Ground-state energy of a 1:2 mixture of point ions with Z = 1 and 3 in 3 dimensions

Classical point ions of the species P and Q, with charges Z = 1 and 3, fill space in the proportions 1:2. The pair energy is Z_i Z_j/r. A rigid background of charge density −1 neutralizes them, so a formula unit takes the volume 7. Bound E₀, the infimum of the energy per formula unit PQ₂ over all periodic arrangements, with any cell.

Bounds are rounded outwards (lower ones down, upper ones up). Gaps and other differences come from the printed bounds.

Spread each charge over a ball of radius a. That can only lower the repulsions, and the smeared system's field energy is nonnegative. Undoing the self-energy and the change in the background's attraction leaves −3Z²/(5a) − 2πZa²/5 per particle (Onsager, Lieb and Narnhofer). With one radius for all, the best volume is ΣZ²/ΣZ = 19/7, so a = 0.8653 and E₀ ≥ −19.761 (bounds use the unrounded a). It's better to let each cover just the background that it neutralizes, which gives −0.9Z²/a:
species | a | bound per particle | number
P | 0.62035 | −1.45080 | 1
Q | 0.89470 | −9.05332 | 2
The sum is E₀ ≥ −19.5575.

Neutral crystals can coexist as thick slabs, and their energies add. The table gives Ewald energies per particle. It has the pure crystals and the best compounds tried (overall or for this composition), whose free parameters are tuned within a range.
formula | structure type | if unmixed | change | value, at most
P | bcc | – | – | −1.44423
Q | bcc | – | – | −9.01236
PQ | CsCl | −5.22830 | 0.0021 | −5.22624
PQ₂ | MoSi₂ (c/a = 3.48) | −6.48965 | 0.0016 | −6.48803
PQ₂ | fluorite | −6.48965 | 0.10 | −6.38604
PQ₂ | AlB₂ (c/a = 0.63) | −6.48965 | 0.15 | −6.34384
P₅Q | CaCu₅ (c/a = 0.71) | −2.70559 | −0.0021 | −2.70768
P₁₃Q | NaZn₁₃ | −1.98481 | 0.00018 | −1.98463
The lowest combination with the right composition is (9/5) Q + (1/5) P₅Q, with E ≤ −19.4714. Here P₅Q is P6/mmm with a = 2.356 and c/a = 0.706, Q at (0, 0, 0), P at (1/3, 2/3, 0) and (1/2, 0, 1/2). This state is 0.0861 above the better smearing bound. Overlaps account (from unrounded values) for 2.3% (P–P), 1.1% (P–Q) and 27.6% (Q–Q), and field energy for the rest.

More generally, replace each pair energy by a smooth h_ij(r) that is no larger. If the matrix of Fourier transforms ĥ_ij(k) is positive semidefinite, the sum of h over all pairs and self-pairs is a sum of squares over k, so keeping k = 0 alone gives E₀ ≥ [Σ n_i n_j ∫(h_ij − v_ij)/7 − Σ n_i h_ii(0)]/2, where n = 1, 2 and v_ij is the true pair energy. A semidefinite program takes h_ij as a Gaussian-smoothed pair energy plus a polynomial in r² times a Gaussian, and interval arithmetic verifies it. Its dual is the relaxed optimum, a set of neighbour shells (uncertified, and counted only above 0.02 neighbours) that no crystal need have. The uniform balls aren't among these functions, which is why a low degree can do worse. The table has the nearest shell of each kind of pair. Gaps are relative to the size of the upper bound.
method | P around P | Q around P | Q around Q | lower bound | gap | seconds (per Gaussian width)
one radius | – | – | – | −19.761 | 1.5% | –
own radii | – | – | – | −19.5575 | 0.44% | –
degree 3 | 17.9 at 1.21 | – | 17.3 at 1.71 | −19.613 | 0.73% | 0.5
degree 7 | 2.05 at 1.13 | 7.79 at 1.39 | 11.4 at 1.66 | −19.5326 | 0.31% | 0.7
degree 15 | 0.34 at 1.13 | 8.86 at 1.39 | 10.8 at 1.65 | −19.5253 | 0.28% | 1.3
degree 25 | 0.33 at 1.13 | 8.86 at 1.39 | 10.7 at 1.65 | −19.5250 | 0.28% | 2.6
So −19.5250 ≤ E₀ ≤ −19.4714. For comparison, Q has 8 Q around Q at 1.57; P₅Q has 4.8 P around P at 1.07, 1.2 Q around P at 1.36 and 2 Q around Q at 1.66.

Do the species mix? For one species with Z = 1 at density 1, the same method proves an energy ε of at least −1.44811 per particle. By scaling, a fully separated state, whatever its crystals, has E ≥ Σ n Z^(5/3) ε ≥ −19.5213, and the pure crystals above give E ≤ −19.4689. No trial state here is below −19.5213, so the bounds only show that mixing saves at most 0.0561 per formula unit.